Free energy of a spin-1/2 Heisenberg cluster on the cuboctahedron

Quantum spins a, b, c, d, e, f, g, h, i, j, k, l of size 1/2 have H = ΣJ S·S′ = a·b + a·d + b·c + c·j + d·e + d·g + e·j + e·l + f·g + g·l + h·i + h·k + i·j + k·l + 2 (a·c + a·e + b·f + b·h + c·i + d·f + f·h + g·k + i·k + j·l). With ħ and Boltzmann's constant 1, bound F = −T ln Z at T = 2.

Bounds are rounded outwards (lower ones down, upper ones up), and the gaps between them come from the printed numbers.

There are 2¹² = 4096 states. With X = S(S + 1) = 3/4, the means mₙ of Hⁿ over them are m₁ = 0, m₂ = ΣJ²XX′/3 = (14×(3/4)² + 10×4×(3/4)²)/3 = 81/8 and, with eight triangles, abc, ade, bfh, cij, dfg, ejl, gkl and hik, m₃ = (2/3)ΣΠ(JX) − ΣJ³XX′/6 = (2/3)(7×27/32 + 27/8) − (423/8)/6 = −21/8. Exact integer traces give the next ones as 8589/32, −12285/64, 1345887/128, −6398595/512.

Adding angular momenta, b·(a + c) ≥ −1, 2 c·(a + i) ≥ −2, d·(a + e + g) ≥ −5/4, 2 a·e ≥ −3/2, 2 (b·f + b·h + f·h) ≥ −3/2, j·(c + e + i) ≥ −5/4, 2 d·f ≥ −3/2, l·(e + g + k) ≥ −5/4, f·g ≥ −3/4, 2 k·(g + i) ≥ −2, h·(i + k) ≥ −1 and 2 j·l ≥ −3/2, so H ≥ −33/2. Parallel spins give the ceiling 17/2.

Z/4096 is the mean over the spectrum of φ(x) = exp(−(1/2)x), whose derivatives alternate in sign. A Gauss, Radau or Lobatto rule replaces the spectrum by a few weighted nodes with the same first K moments. It fixes none, one or both of those two ends as nodes, and the others are the roots of an orthogonal polynomial. By Hermite's remainder it overestimates Z if it has a node at −33/2, and otherwise underestimates it.
K = 2: Radau gives (9/251) φ(−33/2) + (242/251) φ(27/44) ≈ 137.25 + 0.71, so F ≥ −26.490.
   Radau gives (578/659) φ(−81/68) + (81/659) φ(17/2) ≈ 1.591 + 0.002, so F ≤ −17.566.
K = 3: Lobatto gives 0.012594 φ(−33/2) + 0.8992 φ(−209/347) + 0.08817 φ(17/2) ≈ 48.21 + 1.22 + 0.001, so F ≥ −24.437.
   Gauss, from the roots of 216x² + 56x − 2187, gives 0.479648 φ(−3.31425) + 0.5204 φ(3.055) ≈ 2.5154 + 0.1130, so F ≤ −18.568.
K = 4: Radau, from the roots of 37130x² − 29143x − 352151, gives 0.00232387 φ(−33/2) + 0.5557 φ(−2.712) + 0.4420 φ(3.497) ≈ 8.89 + 2.16 + 0.08, so F ≥ −21.455.
   Radau, from the roots of 27790x² + 67121x − 210003, gives 0.33254 φ(−4.210) + 0.63732 φ(1.795) + 0.030135 φ(17/2) ≈ 2.729 + 0.260 + 0.0004, so F ≤ −18.825.
K = 5: Lobatto, from the roots of x² + 1.43695x − 8.14604, gives 0.0008148 φ(−33/2) + 0.40026 φ(−3.6616) + 0.5756 φ(2.225) + 0.02336 φ(17/2) ≈ 3.119 + 2.497 + 0.189 + 0.0003, so F ≥ −20.154.
   Gauss, from the roots of x³ + 0.57980x² − 26.359x − 3.2454, gives 0.17625 φ(−5.373) + 0.61574 φ(−0.1229) + 0.20801 φ(4.916) ≈ 2.587 + 0.655 + 0.018, so F ≤ −18.998.
K = 6: Radau, from the roots of x³ − 0.754759x² − 25.3115x + 9.41184, gives 0.00020023 φ(−33/2) + 0.227198 φ(−4.85635) + 0.6041 φ(0.3698) + 0.1685 φ(5.241) ≈ 0.7664 + 2.5760 + 0.5021 + 0.0123, so F ≥ −19.336.
   Radau, from the roots of x³ + 3.61062x² − 19.0386x − 26.1487, gives 0.11218 φ(−6.0446) + 0.53886 φ(−1.1928) + 0.3376 φ(3.627) + 0.01133 φ(17/2) ≈ 2.3040 + 0.9783 + 0.0551 + 0.0002, so F ≤ −19.046.

Twenty traces took 43 s. Gaps are relative to −T ln 4096 − F, which is 2.44 at the last row's midpoint, and some odd K are skipped.
K | F ≥ | F ≤ | gap
6 | −19.336 | −19.046 | 12%
7 | −19.142 | −19.064 | 3.2%
8 | −19.087 | −19.070 | 0.70%
9 | −19.0747 | −19.0714 | 0.14%
10 | −19.07244 | −19.07177 | 0.027%
12 | −19.071875 | −19.071854 | 0.00086%
14 | −19.07185755 | −19.07185706 | 2.0×10⁻⁵%
For the lower bound at K = 6, the bond-by-bond floor −51/2 gives −20.740, and the floor −9.72 from a certified diagonalization gives −19.118.

The susceptibility has χT = tr M²e^(−H/T)/Z, with M = ΣSᶻ. The same rules bound that trace, on the spectrum weighted by M², and it is divided by the opposite bound on Z. The mean of M² over all states is ΣX/3 = 3, that of M²H is (2/9)ΣJXX′ = 17/4, and higher powers of H give 573/16, 973/8, 17253/16, 323507/64. With K = 12:
T | F ≥ | F ≤ | χT ≥ | χT ≤
8 | −67.179 | −67.178 | 2.510 | 2.511
4 | −34.538 | −34.537 | 2.104 | 2.105
2 | −19.072 | −19.071 | 1.508 | 1.509
1 | −12.57 | −12.53 | 0.86 | 0.94
1/2 | −12.96 | −10.20 | 0.001 | no useful bound